Be₂⁷⁺ at a bond length of 3, lowest δg state: finding a lower bound with a short, complete proof

An electron moves around two fixed nuclei on the z axis: A, of charge 4, at z = −1.5, and B, of charge 4, at z = 1.5. Its distances are a from A and b from B. E is the lowest level with angular momentum 2 about the z axis. In atomic units, without the constant Coulomb energy between A and B,
  H = −∇²/2 + V, with V = −4/a − 4/b.
A large variational calculation gives a computed E, which guides the searches but is not used in the proofs. The task is to prove a lower bound without a basis set, and to find an upper bound.

Use the prolate spheroidal coordinates λ = (a + b)/3 and μ = (a − b)/3, and let p = λ² − μ², so that λ ≥ 1, −1 ≤ μ ≤ 1 and V = −16λ/(3p). The lowest state is unique and has no nodes beyond those that its symmetry forces, so it is χ times a function of λ and μ that is even in μ, where χ = (x + iy)². As ∇²χ = 0, ∇²(χf) = χΔf, where Δf = ∇²f + 2∇χ·∇f/χ. Then
  |∇λ|² = 4(λ² − 1)/(9p), |∇μ|² = 4(1 − μ²)/(9p), ∇λ·∇μ = 0, Δλ = 8λ/(3p), Δμ = −8μ/(3p).

The local energy of φ = χ exp(−S) is
  W = Hφ/φ = V + ΔS/2 − |∇S|²/2.
For any state ψ of this form, integration by parts gives ⟨ψ|H − W|ψ⟩ = ∫|∇ψ − ψ∇φ/φ|²/2 ≥ 0, so E ≥ inf W (Barta's inequality). Here S must be finite inside the region. It may have cusps, but no kink across a surface, which would add a delta function to W. To be checked by hand, the proof must be short, so allow at most 15 terms in the numerator of W minus a constant, as one fraction in λ and μ. Limits are for ε → 0⁺. Proved bounds are rounded outwards, the window comes from the printed bounds, and its percentage is rounded up.

A beam search adds simple terms to S one at a time, within that limit, with constants sized from the variational calculation. At each step it keeps up to three forms of S, judged by their gap to the computed E and the length of the numerator, and in all it tries about 18. The steps below retrace the winning form, and show in hindsight that all but the last fall short of the final bound. Each new term is compared with others that are picked afterwards, from those that do clearly worse, or from the best few of those that are too long for the search.

Start with S = αλ, for which
  W = −2α²(λ² − 1)/(9p) + 4(α − 4)λ/(3p).
A search over simple configurations finds a few that bound inf W from above.
  At λ = 1 + ε, μ = 1 (at B), εW tends to C₁ = 2α/3 − 8/3, which must not be negative.
  At λ = 2, μ = 1 (on the axis, 1.5 from B), W is W₁ = −2α²/9 + 8α/9 − 32/9.
So inf W ≤ W₁ + C₁ = −2α²/9 + 14α/9 − 56/9 = −7/2 − (2α − 7)²/18. Whatever the coefficients, that is at most −3.5.

Some candidates for a term βf, with all the coefficients optimized (computed):
  f | terms in the numerator | best β | inf W
  μ²/(0.3 + μ²) | 16 | −1.5 | −2.95
  1/λ | 8 | no gain (meaning under about 1% of what is left to gain)
  λ² | 6 | no gain
  μ² | 5 | −0.82 | −2.22
  ln(0.3 + μ²) | 10 | −0.69 | −2.45
  μ²/λ | 10 | −1.4 | −2.37
  ln(2 + λ² − μ²) | 16 | 3.3 | −2.46
The winning form has f = μ², for which Δf = 8(1 − 7μ²)/(9p), so that S = αλ + βμ² and
  W = 4β(1 − μ²)/(9p) − 2α²(λ² − 1)/(9p) + 4(α − 4)λ/(3p) − 8βμ²/(3p) − 8β²μ²(1 − μ²)/(9p).
A search over simple configurations finds a few that bound inf W from above.
  At λ = 1.5, μ = 0.5 (1.5 from B), W is W₁ = −5α²/36 − β²/12 + α − β/6 − 4.
  At λ = 2, μ = 1/3 (2.5 from B), W is W₂ = −6α²/35 − 64β²/2835 + 24α/35 + 8β/315 − 96/35.
So inf W ≤ 3W₁/5 + 2W₂/5 = −319α²/2100 − 3347β²/56700 + 153α/175 − 283β/3150 − 612/175, which is concave. Whatever the coefficients, that is at most −2.2049.

Some candidates for a term γf, with all the coefficients optimized (computed):
  f | terms in the numerator | best γ | inf W
  1/λ | 9 | 0.23 | −2.202
  ln(λ² + μ²) | 17 | −0.15 | −2.202
  ln(0.3 + μ²) | 11 | −0.034 | −2.210
  μ²/λ | 12 | 0.23 | −2.213
  λ² | 7 | no gain
  ln(5 + λ² − μ²) | 19 | 1.3 | −2.205
The winning form has f = 1/λ, for which Δf = −8(1/λ³ + 2/λ)/(9p), so that S = αλ + βμ² + γ/λ.
The optimum has α ≈ 2.87, β ≈ −0.811 and γ ≈ 0.232. To leave room to round the coefficients, aim for E ≥ −2.204.

Round the coefficients to fractions one at a time, optimizing the rest again. Repeat with larger denominators, and keep the shortest proof found. With S = 173λ/60 − 4μ²/5 + 7/(30λ),
  p(V + 2.204) = 551λ²/250 − 16λ/3 − 551μ²/250
  pΔS/2 = −14/(135λ³) − 28/(135λ) + 173λ/45 + 112μ²/45 − 16/45
  p|∇S|²/2 = 2(173/60 − 7/(30λ²))²(λ² − 1)/9 + 128μ²(1 − μ²)/225
The variables separate, as p(W + 2.204) = F + G with
  F = −14/(135λ³) − 28/(135λ) − 67λ/45 + 551λ²/250 − 2(173/60 − 7/(30λ²))²(λ² − 1)/9
  G = −16/45 − 71μ²/250 + 128μ⁴/225
Numerically, F is lowest near λ = 1.82, at 0.3937, and G near μ = 0.50, at −0.3910. As p > 0, it is enough to prove F ≥ 0.392 and G ≥ −0.392.
Clearing the denominators of F,
  N = 81000λ⁴(F − 0.392) = 980 − 8400λ − 25200λ² − 16800λ³ + 142113λ⁴ − 120600λ⁵ + 28879λ⁶
Put λ = 1 + v, with v ≥ 0. Then
  N = 972 + 29526v + 4263v² − 76768v³ − 27702v⁴ + 52674v⁵ + 28879v⁶
Rounding each coefficient down gives N ≥ 4Q, where
  Q = 243 + 7375v + 1065v² − 19200v³ − 6950v⁴ + 13150v⁵ + 7200v⁶
    Its terms come closest to cancelling near v = 0.83, so try simple squares, including some that are small there, and choose among them by linear programming:
    = (2 − 3v²)²(243 + 6640v + 2800v²)/4 + v(1 − v)²(503 + 895v³) + 232v + 217v³ + 33v⁴/4 + 5v⁶
Clearing the denominators of G,
  M = 2250(0.392 + G) = 82 − 639μ² + 1280μ⁴
Using the symmetry, take 0 ≤ μ ≤ 1. Then
  M = 82 − 639μ² + 1280μ⁴
    Its terms come closest to cancelling near μ² = 0.25, so try simple squares, including some that are small there, and choose among them by linear programming:
    = 80(1 − 4μ²)² + 2 + μ²
In the final forms, every term is a product of squares and of factors that are nonnegative in the allowed ranges, so W ≥ −2.204 everywhere, and E ≥ −2.204.

For an upper bound, try ψ = χP exp(−S), with S = αλ and P a polynomial. With the parameters optimized (computed), a constant polynomial gives −2.1639.
For one more term in it, seven candidates are tried. The best, and a few of those that do clearly worse, would give:
  λ³: −2.1643
  λμ²: −2.1818
  μ²: −2.1832
  μ⁴: −2.1786
Keep μ².

Take S = 14λ/5 and P = 1 + μ². By the variational principle E ≤ ⟨WP² + |∇P|²/2⟩/⟨P²⟩, where ⟨X⟩ is the mean of X with weight |χ|² exp(−2S). Here
  W = V + ΔS/2 − |∇S|²/2 = 8(49 − 45λ − 49λ²)/(225p)
  P² = 1 + 2μ² + μ⁴
  |∇P|²/2 = 8(μ² − μ⁴)/(9p)
The volume element times |χ|² is proportional to (1 − μ²)²(λ² − 1)²(λ² − μ²), with μ from 0 to 1 and λ from 1 to ∞. Every integrand is then a polynomial times exp(−kλ), and the integrals Aₙ of λⁿ exp(−kλ) obey Aₙ = A₀ + nAₙ₋₁/k. This gives ⟨1/p⟩ ≈ 0.3864, ⟨λ/p⟩ ≈ 0.6242, ⟨λ²/p⟩ ≈ 1.055, ⟨μ²/p⟩ ≈ 0.05520, ⟨λμ²/p⟩ ≈ 0.08917, ⟨μ²⟩ ≈ 0.1323, ⟨λ²μ²/p⟩ ≈ 0.1507, ⟨μ⁴/p⟩ ≈ 0.01840, ⟨λμ⁴/p⟩ ≈ 0.02972, ⟨μ⁴⟩ ≈ 0.04188 and ⟨λ²μ⁴/p⟩ ≈ 0.05025.
With the exact means, ⟨P²⟩ ≈ 1.30657 and ⟨WP² + |∇P|²/2⟩ ≈ −2.85244, which proves E ≤ −2.1831.

Together, −2.204 ≤ E ≤ −2.1831, a window of 0.0209. The continuum for this symmetry starts at 0, so the state is bound, and the window is at most 0.96% of its binding energy.